Magnetization curves of an Ising model on the NbO net, with J₁, J₂, J₃, J₄ and J₄′

The infinite NbO net consists of the integer points (x, y, z) with one or two odd coordinates, with metric R² = x² + y² + z². Each site has a spin σ = ±1, and H = Σ J σᵢσⱼ, counting each pair once, with couplings labelled by symmetry class.

class | R² | example | pairs per site
1 | 1 | (1,0,0) to (1,1,0) | 2
2 | 2 | (1,0,0) to (0,1,0) | 4
3 | 3 | (1,1,0) to (0,0,1) | 4
4 | 4 | (0,1,0) to (2,1,0), a site at its midpoint | 2
4′ | 4 | (−1,0,0) to (1,0,0), no site at its midpoint | 1

Bound the least energy per site E₀ at each magnetization M from 0 to 1, for (J₁, J₂, J₃, J₄, J₄′) = (12, −11, 11, 9, 6), (−5, 4, −4, 3, −2), (3, 2, −1, 1, 1) and (20, 1, 5, 3, 1).

With spatial averages M = ⟨σ⟩ and C = ⟨σᵢσⱼ⟩, the energy per site is E = 2J₁C₁ + 4J₂C₂ + 4J₃C₃ + 2J₄C₄ + J₄′C₄′. An inequality that holds in every state of a small cluster can be averaged over all the cluster's symmetry images. That makes it a linear constraint on these moments in any configuration, periodic or not. Below, a, b, c, … are the values on a cluster's sites, in order, and brackets give the classes of their pairs. Coexisting domains of two structures attain the chord between their points (M, E). Kanamori's method proves a chord to be E₀ by writing E minus the chord as a sum of nonnegative terms.

For (12, −11, 11, 9, 6), E = 24C₁ − 44C₂ + 44C₃ + 18C₄ + 6C₄′. A search of periodic cells suggests these structures, with moments (M, C₁, C₂, C₃, C₄, C₄′):
I: σ = −1 only where x + y + z ≡ 0 mod 2 (6-site cell); (0, −1, 1, −1, 1, 1); E = −88
II: σ = −1 only where x − y + z ≡ 0 mod 4 (12-site cell); (1/2, 0, 1/2, 0, 0, 0); E = −22
III: σ = +1 everywhere; (1, 1, 1, 1, 1, 1); E = 48

On the pair a (1,1,0), b (0,0,1) [in class 3], L₁ = ⟨(1−a)(1−b)⟩ = 1 − 2M + C₃ ≥ 0.
On (1,0,0), (1,1,0) [in class 1], L₂ = ⟨(1−a)(1−b)⟩ = 1 − 2M + C₁ ≥ 0.
On the right triangle a (−1,0,0), b (1,0,0), c (0,1,0) [ac, bc in class 2; ab in 4′], ⟨(a+b−c)²⟩ = 3 − 4C₂ + 2C₄′ ≥ 1, as the sum is odd, so L₃ = 1 − 2C₂ + C₄′ ≥ 0.
On (1,0,0), (0,1,0), (2,1,0) [ab, ac in 2; bc in 4], (b+c−a)² ≥ 1 gives L₄ = 1 − 2C₂ + C₄ ≥ 0.
On the tetrahedron a (1,−1,0), b (1,1,0), c (0,0,1), d (2,0,1) [ac, ad, bc, bd in 3; ab, cd in 4], ⟨(a+b+c+d−1)²⟩ = 5 − 8M + 8C₃ + 4C₄ ≥ 1, so L₅ = 1 − 2M + 2C₃ + C₄ ≥ 0.
Chord I–II is exact, as E − (132M − 88) = 40L₁ + 24L₂ + 6L₃ + 16L₄ + 2L₅ ≥ 0.
On (−1,0,0), (1,0,0) [in class 4′], L₆ = ⟨(1−a)(1−b)⟩ = 1 − 2M + C₄′ ≥ 0.
Chord II–III is exact, as E − (140M − 92) = 44L₁ + 24L₂ + 4L₃ + 18L₄ + 2L₆ ≥ 0.

So in a field, with energy E − hM, M = 0 for 0 < h < 132, M = 1/2 for 132 < h < 140 and M = 1 for h > 140. A linear program at fixed M also bounds E₀, starting from the range that the one-site moment leaves each term alone (Fréchet's inequalities). The table gives its bound at the M of I and II as larger clusters are admitted, and the worst gap there, relative to the 88 by which I beats a random arrangement with the same M, which has E = 0.

M | 0 | 1/2 | gap
each term alone (Fréchet) | −136 | −44 | 55%
plus L on ≤ 3 sites | −92 | −22 | 4.5%
plus L on ≤ 4 sites | −88 | −22 | 0

For (−5, 4, −4, 3, −2), E = −10C₁ + 16C₂ − 16C₃ + 6C₄ − 2C₄′. The candidates are:
IV: σ = +1 only where x + y ≡ 0 mod 2 (3-site cell); (−1/3, −1/3, −1/3, 1, 1, 1); E = −14
V: σ = −1 only where y + z ≡ 0 mod 2 (3-site cell); (1/3, −1/3, −1/3, 1, 1, 1); E = −14
III: M = 1, E = −6

On (1,0,0), (1,1,0), (0,0,1) [ab in 1; ac in 2; bc in 3], (a−b+c)² ≥ 1 gives L₇ = 1 − C₁ + C₂ − C₃ ≥ 0.
On (1,0,0), (0,1,0), (0,0,1) [all pairs in class 2], (a+b+c)² ≥ 1 gives L₈ = 1 + 3C₂ ≥ 0.
On a (1,−1,0), b (1,0,0), c (1,1,0), d (0,0,1), e (2,0,1) [ab, bc in 1; bd, be in 2; ad, ae, cd, ce in 3; ac, de in 4], ⟨(b+d+e−a−c)²⟩ = 5 − 4C₁ + 4C₂ − 8C₃ + 4C₄ ≥ 1, so L₉ = 1 − C₁ + C₂ − 2C₃ + C₄ ≥ 0.
Chord IV–V is exact, as E + 14 = 4L₇ + 2L₈ + 6L₉ + 2(1 − C₄′) ≥ 0.
On (1,0,0), (0,1,0) [in class 2], L₁₀ = ⟨(1−a)(1−b)⟩ = 1 − 2M + C₂ ≥ 0.
Chord V–III is exact, as E − (12M − 18) = 4L₇ + 6L₉ + 6L₁₀ + 2(1 − C₄′) ≥ 0.
So M = 1/3 for 0 < h < 12 and M = 1 for h > 12. At M = 1/3 the linear program's bound, with Fréchet's inequalities always kept, drops from −14 to −50/3 without L₇ and −22 without L₉. No other single L matters there.

For (3, 2, −1, 1, 1), E = 6C₁ + 8C₂ − 4C₃ + 2C₄ + C₄′. The candidates are:
VI: σ = −1 only at (1,0,0), (0,1,0), (1,0,1), (0,1,1), (1,0,2), (0,1,3), with periods (2,2,0), (2,0,2), (0,2,2) (12-site cell); (0, −1/3, −1/3, 2/3, 1/3, 1/3); E = −19/3
V: M = 1/3, E = −17/3
VII: σ = −1 only at (1,1,0), (0,0,1), with periods (2,2,0), (2,0,2), (0,2,2) (12-site cell); (2/3, 1/3, 1/3, 2/3, 1/3, 1/3); E = 3
III: M = 1, E = 13

On (0,1,0), (2,1,0), (1,0,1) [ac, bc in 3; ab in 4], (a+b−c)² ≥ 1 gives L₁₁ = 1 − 2C₃ + C₄ ≥ 0.
On (1,0,0), (0,1,0), (1,1,0) [ac, bc in 1; ab in 2], (a+b+c)² ≥ 1 gives L₁₂ = 1 + 2C₁ + C₂ ≥ 0.
On the regular octahedron a (0,0,−1), b (0,−1,0), c (−1,0,0), d (1,0,0), e (0,1,0), f (0,0,1) [ab, ac, ad, ae, bc, bd, bf, ce, cf, de, df, ef in 2; af, be, cd in 4′], ⟨(a+b+c+d+e+f−1)²⟩ = 7 − 12M + 24C₂ + 6C₄′ ≥ 1, so L₁₃ = 1 − 2M + 4C₂ + C₄′ ≥ 0.
Chord VI–V is exact, as E − (2M − 19/3) = (1/3)L₈ + 2L₁₁ + 3L₁₂ + L₁₃ ≥ 0.
On the sites of L₁₃, ⟨(a+b+c+d+e+f−3)²⟩ = 15 − 36M + 24C₂ + 6C₄′ ≥ 1, so L₁₄ = 7 − 18M + 12C₂ + 3C₄′ ≥ 0.
Chord V–VII is exact, as E − (26M − 43/3) = 6L₂ + 4L₁₀ + 2L₁₁ + (1/3)L₁₄ ≥ 0.
Chord VII–III is exact, as E − (30M − 17) = 6L₂ + L₆ + 8L₁₀ + 2L₁₁ ≥ 0.
So M = 0 for 0 < h < 2, M = 1/3 for 2 < h < 26, M = 2/3 for 26 < h < 30 and M = 1 for h > 30.

For (20, 1, 5, 3, 1), E = 40C₁ + 4C₂ + 20C₃ + 6C₄ + C₄′. The candidates are:
I: M = 0, E = −49
VIII: σ = −1 only at (1,0,0), (0,1,0), (0,0,1), (1,0,2), (0,1,2), with periods (2,2,0), (2,0,2), (0,2,2) (12-site cell); (1/6, −2/3, 2/3, −2/3, 2/3, 2/3); E = −98/3
IX: σ = −1 only at (1,0,0), (0,0,1), (1,0,2), (0,1,2), with periods (2,2,0), (2,0,2), (0,2,2) (12-site cell); (1/3, −1/3, 1/2, −1/3, 1/3, 1/3); E = −47/3
II: M = 1/2, E = 2
X: σ = −1 only where x − 2y − 2z ≡ 0 mod 6 (18-site cell); (2/3, 1/3, 4/9, 1/3, 1/3, 1/3); E = 217/9
XI: σ = −1 only at (1,0,−1), (3,0,0), (1,2,0), (3,3,0), (0,0,1), (0,5,1), (1,0,2), (3,2,2), (1,3,2), (1,−2,3), (3,0,3), (1,2,3), (0,2,5), with periods (4,0,0), (2,4,4), (2,4,−4) (96-site cell); (35/48, 11/24, 1/2, 11/24, 11/24, 11/24); E = 785/24
XII: σ = −1 only at (1,2,−2), (0,−1,−1), (2,−1,0), (0,1,0), (2,3,0), (0,5,0), (0,0,1), (2,1,1), (0,3,1), (1,5,2), (2,0,3), (0,1,3), with periods (4,0,0), (2,4,4), (2,4,−4) (96-site cell); (3/4, 1/2, 25/48, 1/2, 1/2, 1/2); E = 427/12
XIII: σ = −1 only at (0,0,1), (0,1,3), with periods (2,0,−2), (0,2,−2), (2,2,2) (18-site cell); (7/9, 5/9, 5/9, 5/9, 5/9, 5/9); E = 355/9
III: M = 1, E = 71

On the rectangle a (0,1,0), b (1,1,0), c (0,0,1), d (1,0,1) [ab, cd in 1; ac, bd in 2; ad, bc in 3], ⟨(a+b+c+d−1)²⟩ = 5 − 8M + 4C₁ + 4C₂ + 4C₃ ≥ 1, so L₁₅ = 1 − 2M + C₁ + C₂ + C₃ ≥ 0.
On the tetrahedron a (−1,0,0), b (1,0,0), c (0,−1,1), d (0,1,1) [ac, ad, bc, bd in 3; cd in 4; ab in 4′], ⟨(a+b+c+d−1)²⟩ = 5 − 8M + 8C₃ + 2C₄ + 2C₄′ ≥ 1, so L₁₆ = 2 − 4M + 4C₃ + C₄ + C₄′ ≥ 0.
Chord I–VIII is exact, as E − (98M − 49) = 2L₁ + 36L₂ + 5L₅ + 4L₁₅ + L₁₆ ≥ 0.
On a (−1,0,−1), b (0,0,−1), c (1,0,−1), d (−1,−1,0), e (0,−1,0), f (1,−1,0), g (−1,0,0), k (1,0,0), l (−1,1,0), m (0,1,0), o (1,1,0), p (−1,0,1), r (0,0,1), s (1,0,1), add these lines, whose means follow the arrows:
  −10(a + c + d + f + g + k + l + o + p + s) − 16(b + e + m + r) → −164M
  4(ag + ck + dg + fk + gl + gp + ko + ks) + 3(ab + bc + de + ef + lm + mo + pr + rs) → 56C₁
  2(be + bg + bk + bm + eg + ek + er + gm + gr + km + kr + mr) → 24C₂
  4(ae + am + bd + bf + bl + bo + ce + cm + dr + ep + es + fr + lr + mp + ms + or) → 64C₃
  4(ap + cs + dl + fo) + ac + df + lo + ps → 20C₄
  2(br + em + gk) → 6C₄′
Over 2¹⁴ states the least sum is −74, so L₁₇ = 37 − 82M + 28C₁ + 12C₂ + 32C₃ + 10C₄ + 3C₄′ ≥ 0.
Chord VIII–IX is exact, as E − (102M − 149/3) = 4L₁ + (92/3)L₂ + (8/3)L₅ + (1/3)L₁₇ ≥ 0.
On a (1,0,−1), b (0,−1,0), c (1,−1,0), d (2,−1,0), e (0,1,0), f (1,1,0), g (2,1,0), k (1,0,1), add:
  −3(c + f) − 4(b + d + e + g) − 6(a + k) → −34M
  2(bc + cd + ef + fg) → 8C₁
  ac + af + ck + fk → 4C₂
  2(ab + ad + ae + ag + bk + dk + ek + gk) → 16C₃
  2(ak + bd + eg) + cf → 7C₄
Over 2⁸ states the least sum is −15, so L₁₈ = 15 − 34M + 8C₁ + 4C₂ + 16C₃ + 7C₄ ≥ 0.
On a (0,0,−1), b (−1,−1,0), c (0,−1,0), d (1,−1,0), e (−1,0,0), f (1,0,0), g (−1,1,0), k (0,1,0), l (1,1,0), m (0,0,1), add:
  −3(c + e + f + k) − 8(b + d + g + l) − 12(a + m) → −68M
  2(bc + be + cd + df + eg + fl + gk + kl) → 16C₁
  ac + ae + af + ak + cm + em + fm + km → 8C₂
  4(ab + ad + ag + al + bm + dm + gm + lm) → 32C₃
  2(bd + bg + dl + gl) → 8C₄
  4am + ck + ef → 6C₄′
Over 2¹⁰ states the least sum is −30, so L₁₉ = 15 − 34M + 8C₁ + 4C₂ + 16C₃ + 4C₄ + 3C₄′ ≥ 0.
Chord IX–II is exact, as E − (106M − 51) = 4L₁ + 32L₂ + (2/3)L₁₈ + (1/3)L₁₉ ≥ 0.
On (0,1,0), (2,1,0) [in class 4], L₂₀ = ⟨(1−a)(1−b)⟩ = 1 − 2M + C₄ ≥ 0.
On a (1,0,−1), b (1,0,0), c (0,1,0), d (1,1,0), e (2,1,0), f (1,0,1) [ab, bd, bf, cd, de in 1; ad, bc, be, df in 2; ac, ae, cf, ef in 3; af, ce in 4], ⟨(a+b+c+d+e+f−3)²⟩ = 15 − 36M + 10C₁ + 8C₂ + 8C₃ + 4C₄ ≥ 1, so L₂₁ = 7 − 18M + 5C₁ + 4C₂ + 4C₃ + 2C₄ ≥ 0.
On a (0,0,−1), b (1,0,−1), c (0,−1,0), d (1,−1,0), e (−1,0,0), f (1,0,0), g (0,1,0), k (1,1,0), l (0,0,1), m (1,0,1) [ab, bf, cd, df, fk, fm, gk, lm in 1; ac, ae, af, ag, bd, bk, ce, cf, cl, dm, eg, el, fg, fl, gl, km in 2; ad, ak, bc, bg, cm, dl, gm, kl in 3; bm, dk in 4; al, cg, ef in 4′; am, be, bl, ck, de, dg, ek, em in a further class 5, with R² = 5], ⟨(a+b+c+d−e+f+g+k+l+m−5)²⟩ = 35 − 80M + 16C₁ + 16C₂ + 16C₃ + 4C₄ + 2C₄′ ≥ 1, so L₂₂ = 17 − 40M + 8C₁ + 8C₂ + 8C₃ + 2C₄ + C₄′ ≥ 0.
Chord II–X is not proved: E − ((398/3)M − 323/5) = 16L₁ + (533/15)L₂ + (11/15)L₆ + (68/15)L₂₀ + (7/15)L₂₁ + (4/15)L₂₂ ≥ 0 falls 4/15 short, at moments (3/5, 1/5, 2/5, 1/5, 1/5, 1/5) for which no structure was found.
On a (0,0,−1), b (1,0,−1), c (0,−1,0), d (1,−1,0), e (−1,0,0), f (1,0,0), g (0,1,0), k (1,1,0), l (0,0,1), m (1,0,1), add:
  2e − 6(a + c + f + g + l) − 8(b + d + k + m) → −60M
  ab + bf + cd + df + fk + fm + gk + lm → 8C₁
  2(bd + bk + dm + km) + ac + af + ag + cf + cl + fg + fl + gl → 16C₂
  ad + ak + bc + bg + cm + dl + gm + kl → 8C₃
  2(bm + dk) → 4C₄
  al + cg → 2C₄′
  am + bl + ck + dg − (be + de + ek + em) → 0, in class 5
Over 2¹⁰ states the least sum is −26, so L₂₃ = 13 − 30M + 4C₁ + 8C₂ + 4C₃ + 2C₄ + C₄′ ≥ 0.
Chord X–XI is not proved: E − ((1238/9)M − 1828/27) = (478/27)L₁ + (1018/27)L₂ + (1/2)L₆ + 5L₂₀ + (2/27)L₂₂ + (23/54)L₂₃ ≥ 0 falls 1/9 short, at moments (2/3, 1/3, 5/12, 1/3, 1/3, 1/3) for which no structure was found.
Chord XI–XII is not proved: E − (138M − 68) = 18L₁ + 38L₂ + (1/2)L₆ + 5L₂₀ + (1/2)L₂₃ ≥ 0 falls 1/12 short, at moments (3/4, 1/2, 1/2, 1/2, 1/2, 1/2) for which no structure was found.
Chord XII–XIII is not proved: E − (139M − 275/4) = (37/2)L₁ + (77/2)L₂ + (5/8)L₆ + L₁₀ + (21/4)L₂₀ + (3/8)L₂₃ ≥ 0 falls 1/12 short, at moments (3/4, 1/2, 1/2, 1/2, 1/2, 1/2) for which no structure was found.
Chord XIII–III is exact, as E − (142M − 71) = 20L₁ + 40L₂ + L₆ + 4L₁₀ + 6L₂₀ ≥ 0.
So M = 0 for 0 < h < 98, M = 1/6 for 98 < h < 102, M = 1/3 for 102 < h < 106 and M = 1 for h > 142. This leaves out the structures next to an unproved chord.

The searches whose results were kept took 2 s.